A spin-1 Coulomb problem with Weyl spin–orbit coupling, in a Zeeman field

In effective atomic units, H = ½p² + 1.5S·p − 0.05S_z − 1/r, with spin-1 matrices S. Enclose E, the lowest level with J_z = L_z + S_z = 1, in the 3D continuum.

Bounds, including intermediate ones, are rounded outwards (lower ones down, upper ones up), and each ε up to which W ≥ 0 is proved is rounded down. Gaps and percentages come from the printed numbers.

Without the attraction, H₀ has the lowest band ½p² − √((1.5p_x)² + (1.5p_y)² + (1.5p_z − 0.05)²). At its minimum the spin lies along the field, and the energy is E₀ = −1.5²/2 − 0.05 = −1.175.

Absorbing the coupling into a matrix gauge field costs at most (2.25 + 2.25)/2, so the diamagnetic inequality gives E ≥ −0.5 − 2.25 − 0.05 = −2.8. Giving 0.195p² to the attraction puts its lowest level in this sector, n = 1, at −0.5/0.39. Then the band of H₀ − 0.195p² starts at −1.5²/1.22 − 0.05 ≥ −1.8943. Together, E ≥ −3.1764. From above, the trial function e^(−λr) with nℓ, m, spin = 1s, 0, +1 has ⟨H⟩ = 0.5λ² − λ − 0.05, and λ = 1 gives E ≤ −0.55.

To prove E ≥ ε, show that H − ε has no negative eigenvalue. For a share t of the kinetic energy, write H − ε = [t(p² + λ²)/2 − 1/r] + W. The bracket is diagonal in the Sturmians, which are Coulomb functions with the common exponent λ and ⟨1/r⟩ = 1, here times i^ℓ. Its entries are tλn − 1, with n = radial nodes + ℓ + 1, so only the first few are negative. If W ≥ 0, then W ≥ WP(PWP)⁻¹PW for any projector P (Aronszajn), and with P on a few Sturmians that leaves a finite matrix. For one function φ, with w = ⟨s, Wφ⟩ on each Sturmian s, the determinant changes sign, so that one negative eigenvalue is lifted, if ⟨φ, Wφ⟩ + Σw²/(tλn − 1) < 0. Sturmians left out of a table have w = 0.

Take t = 0.32, λ = 2.2 and ε = −2.48. Then the band of H₀ − 0.16p² starts at −1.5²/1.36 − 0.05 ≥ −1.70442. That is at least ε + tλ²/2 = −1.7056, so W ≥ 0. For the single Sturmian φ with nℓ, m, spin = 1s, 0, +1,
  Wφ = [1.496/r + 0.06 + 1.5S·p − 0.05S_z]φ.
The table has each operator's element between s and φ at λ = 1. By scaling, w is their sum with the weights 0.06/2.2 ≈ 0.027273, 1.5 and −0.05/2.2 ≈ −0.022727, plus 1.496 for s = φ.
s (nℓ, m, spin) | overlap | S·p | S_z | w | tλn − 1 | w²/(tλn − 1)
1s, 0, +1 | 1 | 0 | 1 | 1.501 | −0.296 | −7.611
2s, 0, +1 | −√2/2 | 0 | −√2/2 | −0.003215 | 0.408 | 2.5e-5
2p, 1, 0 | 0 | −√2/2 | 0 | −1.061 | 0.408 | 2.759
2p, 0, +1 | 0 | √2/2 | 0 | 1.061 | 0.408 | 2.759
The last column and ⟨φ, Wφ⟩ = 1.501 add up to −0.59 < 0. That lifts the bracket's only negative entry, so E ≥ −2.48.

A mixture φ = Σ c·s does better, at t = 0.3, λ = 2 and ε = −2.3. Then the band of H₀ − 0.15p² starts at −1.5²/1.4 − 0.05 = −58/35. That covers ε + tλ²/2 = −1.7. With ⟨X⟩ for ⟨s, Xφ⟩ at λ = 2,
  w = ⟨s, Wφ⟩ = 1.4·n·c + 0.3⟨1⟩ + 1.5⟨S·p⟩ − 0.05⟨S_z⟩.
s (nℓ, m, spin) | c | ⟨1⟩ | ⟨S·p⟩ | ⟨S_z⟩ | w | tλn − 1 | w²/(tλn − 1)
1s, 0, +1 | 4 | 2.000 | −1.414 | 2.000 | 3.979 | −0.4 | −39.58
2s, 0, +1 | 0 | −1.414 | 0 | −1.414 | −0.3535 | 0.2 | 0.6248
2p, 1, 0 | 1 | 1.000 | −2.828 | 0 | −1.142 | 0.2 | 6.521
2p, 0, +1 | −1 | −1.000 | 2.828 | −1.000 | 1.192 | 0.2 | 7.104
3s, 0, +1 | 0 | 0 | 0.8165 | 0 | 1.225 | 0.8 | 1.876
3p, 1, 0 | 0 | −0.5000 | 0 | 0 | −0.1500 | 0.8 | 0.028
3p, 0, +1 | 0 | 0.5000 | 0 | 0.5000 | 0.1250 | 0.8 | 0.020
3d, 2, −1 | 0 | 0 | −1.414 | 0 | −2.121 | 0.8 | 5.623
3d, 1, 0 | 0 | 0 | 1.000 | 0 | 1.500 | 0.8 | 2.813
3d, 0, +1 | 0 | 0 | −0.5774 | 0 | −0.8661 | 0.8 | 0.9377
Here Σ cw = 13.58 and the last column sums to −14.03. Their total is negative, so E ≥ −2.3.

Now P takes all Sturmians with n ≤ N. The upper bound is Rayleigh–Ritz's in the same shells, with its own λ, and both are checked in interval arithmetic.
N | functions | λ | t | lower | upper | gap/binding | seconds, given λ
1 | 1 | 2.2 | 0.32 | −2.48 | −0.5 | 2.0 | 0.009
2 | 4 | 2.1 | 0.29 | −2.28 | −1.73 | 0.57 | 0.009
3 | 10 | 2.1 | 0.267 | −2.178 | −2.096 | 0.084 | 0.01
5 | 31 | 2.1 | 0.26 | −2.1498 | −2.1450 | 0.0049 | 0.01
7 | 64 | 2.1 | 0.26 | −2.147973 | −2.14772 | 2.6e-4 | 0.01
10 | 136 | 2.1 | 0.26 | −2.14787803 | −2.1478755 | 2.6e-6 | 0.03
14 | 274 | 2.1 | 0.26 | −2.1478770542 | −2.1478770494 | 4.9e-9 | 0.09
The binding energy obeys 0.9728770494 ≤ E₀ − E ≤ 0.9728770542, and relative gaps use its lower end. The earlier lower bounds fall short of the best upper one by 67% (diamagnetic inequality), 106% (shared kinetic energy), 34% (one-function projection) and 16% (mixture).

Perturbation theory from −1/2 adds −0.05 at first order, and −2.25 (ℓ = 1) at second order. Its total, −2.800, is below the best lower bound by 67% of the binding energy.

Keeping only the lowest angular momenta, at N = 7 and the same λ, with t searched afresh:
max ℓ | its weight in ψ at N = 14 (uncertified) | lower | upper
0 | 0.4663 | −2.46 | −0.5
1 | 0.4368 | −2.26 | −1.81
2 | 0.0967 | −2.14807 | −2.14749
3 | 1.3e-4 | −2.147973 | −2.14772
4 | 1.1e-7 | −2.147973 | −2.14772

At N = 7 and λ = 2.1, a small t leaves more Sturmians with tλn < 1, and a large t makes W ≥ 0 fail sooner:
t | 1/(tλ) | W ≥ 0 is proved up to ε = | lower
0.03 | 15.9 | −1.2760 | none found
0.07 | 6.80 | −1.4141 | −2.1561
0.1 | 4.76 | −1.5205 | −2.1495
0.26 | 1.83 | −2.1436 | −2.147973
0.52 | 0.916 | −3.5404 | −3.55

The best Ritz function's moments (uncertified), with the first trial's in brackets, are ⟨1/r⟩ ≈ 1.40 (1.00), ⟨r⟩ ≈ 1.00 (1.50), ⟨S·p⟩ ≈ −1.89 (0) and ⟨S_z⟩ ≈ 0.660 (1.00).

Other levels, bounded the same way:
sector | level | lower | upper | level − E ≥ | ≤
J_z = 0 | 1 | −2.11667 | −2.11666 | 0.03120 | 0.03122
J_z = 2 | 1 | −1.65592 | −1.65591 | 0.49195 | 0.49197
J_z = −1 | 1 | −2.08491 | −2.08489 | 0.06296 | 0.06299

The sector's lowest level of H + gS_z is concave in g, and its slope is the mean ⟨S_z⟩. So the chords between lower bounds at ±g and E ≤ −2.1478770494 enclose that mean.
g | lower at g | lower at −g | mean ≥ | ≤
0.01 | −2.1413046534 | −2.1545045365 | 0.6572 | 0.6628
0.002 | −2.1465581202 | −2.1491981913 | 0.6594 | 0.6606
0.0002 | −2.1477450615 | −2.1480090690 | 0.65993 | 0.66010